Anisotropic Rabi model: which of two sectors lies lower

A doublet (σz = ±1, σ₊ = σ₋† = |↑⟩⟨↓|) couples to an untruncated oscillator a. In units of a's quantum,
H = a†a + 0.5σz + 1.5(aσ₊ + a†σ₋) + 0.6(a†σ₊ + aσ₋).
E₁ is the lowest energy among the states that H connects to |0,↓⟩ (no quanta), and E₂ the same for |0,↑⟩. Enclose E₂ − E₁.

Bounds, which may include a small safety margin, are rounded outwards (lower ones down, upper ones up), and pivots are rounded down. Gaps come from the printed numbers.

First sector. aσ₊ annihilates |0,↓⟩, and a†σ₊ and a†σ₋ alternately generate |0,↓⟩, |1,↑⟩, |2,↓⟩, |3,↑⟩, |4,↓⟩, …. In this chain d(n) = ⟨n|H|n⟩ and β(n) = ⟨n−1|H|n⟩², counting sites from 0.
|2j,↓⟩: d(2j) = 2j − 0.5, β(2j) = 2.25(2j).
|2j+1,↑⟩: d(2j+1) = (2j+1) + 0.5 = 2j + 1.5, β(2j+1) = 0.36(2j+1).
Thus d = −0.5, 1.5, 1.5, 3.5, 3.5, 5.5, 5.5, 7.5, … and β = 0, 0.36, 4.5, 1.08, 9, 1.8, 13.5, 2.52, ….

Second sector. aσ₋ annihilates |0,↑⟩, and a†σ₋ and a†σ₊ alternately generate |0,↑⟩, |1,↓⟩, |2,↑⟩, |3,↓⟩, |4,↑⟩, ….
|2j,↑⟩: d(2j) = 2j + 0.5, β(2j) = 0.36(2j).
|2j+1,↓⟩: d(2j+1) = (2j+1) − 0.5 = 2j + 0.5, β(2j+1) = 2.25(2j+1).
Thus d = 0.5, 0.5, 2.5, 2.5, 4.5, 4.5, 6.5, 6.5, … and β = 0, 2.25, 0.72, 6.75, 1.44, 11.25, 2.16, 15.75, ….

In the second sector, ψ = (43, −50, 25, −19, 6, −4) has Σψ² = 5387 and Σdψ² = 924.5 + 1250 + 1562.5 + 902.5 + 162 + 72 = 4873.5, and the links subtract 2(2150√2.25 + 1250√0.72 + 475√6.75 + 114√1.44 + 24√11.25) ≥ 11474, so ⟨H⟩ ≤ (4873.5 − 11474)/5387 ≤ −1.225. For any weight q > 0, a link can lower the energy by at most qψ(n)² + (β/q)ψ(n−1)², by a completed square. So H ≥ diag R, with R(n) = d(n) − q(n) − β(n+1)/q(n+1) and q(0) = 0. In the first sector, q(2j) = 0.9(2j) and q(2j+1) = 0.8(2j+1) give
R(2j) = 2j − 0.5 − 0.9(2j) − 0.45 = 0.2j − 0.95,
R(2j+1) = 2j + 1.5 − 0.8(2j+1) − 2.5 = 0.4j − 1.8.
Beyond site 6, R(n) ≥ R(7) = −0.6 ≥ x = −1.128, so there the pivots of H − x, eliminated inwards by p(n) = d(n) − x − β(n+1)/p(n+1), are at least q(n). From q(7) = 5.6, rounding down:
p(6): 6.628 − 2.52/5.6 → 6.178
p(5): 6.628 − 13.5/6.178 → 4.442
p(4): 4.628 − 1.8/4.442 → 4.222
p(3): 4.628 − 9/4.222 → 2.496
p(2): 2.628 − 1.08/2.496 → 2.195
p(1): 2.628 − 4.5/2.195 → 0.577
p(0): 0.628 − 0.36/0.577 → 0.004
All are positive, so E₁ ≥ −1.128 > −1.225 ≥ E₂.

Conversely, for E₁, ψ = (19, −20, 19, −8, 6, −2, 1) has Σψ² = 1227 and Σdψ² = −180.5 + 600 + 541.5 + 224 + 126 + 22 + 5.5 = 1338.5, and the links subtract 2(380√0.36 + 380√4.5 + 152√1.08 + 48√9 + 12√1.8 + 2√13.5) ≥ 2719, so ⟨H⟩ ≤ (1338.5 − 2719)/1227 ≤ −1.125. For E₂, q(2j) = 0.8(2j) and q(2j+1) = 0.9(2j+1) give
R(2j) = 2j + 0.5 − 0.8(2j) − 2.5 = 0.4j − 2,
R(2j+1) = 2j + 0.5 − 0.9(2j+1) − 0.45 = 0.2j − 0.85.
Beyond site 5, R(n) ≥ R(6) = −0.8 ≥ x = −1.228, and from q(6) = 4.8:
p(5): 5.728 − 2.16/4.8 → 5.278
p(4): 5.728 − 11.25/5.278 → 3.596
p(3): 3.728 − 1.44/3.596 → 3.327
p(2): 3.728 − 6.75/3.327 → 1.699
p(1): 1.728 − 0.72/1.699 → 1.304
p(0): 1.728 − 2.25/1.304 → 0.002
Hence 0.097 ≤ E₁ − E₂ ≤ −1.125 + 1.228 = 0.103.

With more digits, and the two gaps' sum relative to the splitting of about 0.100:
last site kept | E₁ | E₂ | both gaps/splitting | decided | time
1 | [−1.41, −0.66] | [−1.60, −0.99] | 14 | no | 5 ms
2 | [−1.40, −1.00] | [−1.31, −1.10] | 6.1 | no | 6 ms
4 | [−1.128, −1.117] | [−1.231, −1.217] | 0.25 | yes | 6 ms
6 | [−1.12638, −1.12603] | [−1.22685, −1.22645] | 0.0075 | yes | 5 ms
8 | [−1.1263261, −1.1263203] | [−1.2267663, −1.2267601] | 1.2e-4 | yes | 7 ms
So −0.100446 ≤ E₂ − E₁ ≤ −0.100434 from the last row, against 1 without the coupling. The last row's upper states have ⟨a†a⟩ ≈ 1.20 and ⟨σz⟩ ≈ −0.247, against ⟨a†a⟩ ≈ 0.944 and ⟨σz⟩ ≈ −0.063 (uncertified).

With the couplings scaled by λ:
λ | E₂ − E₁
0.25 | [0.626, 0.627]
0.5 | [0.267, 0.268]
0.75 | [−0.0192, −0.0191]
1 | [−0.101, −0.100]
1.25 | [−0.0540, −0.0539]
1.5 | [−0.0147, −0.0146]
2 | [−0.000154, −0.000153]
Both levels are continuous in λ, so they cross between λ = 0.5 and 0.75.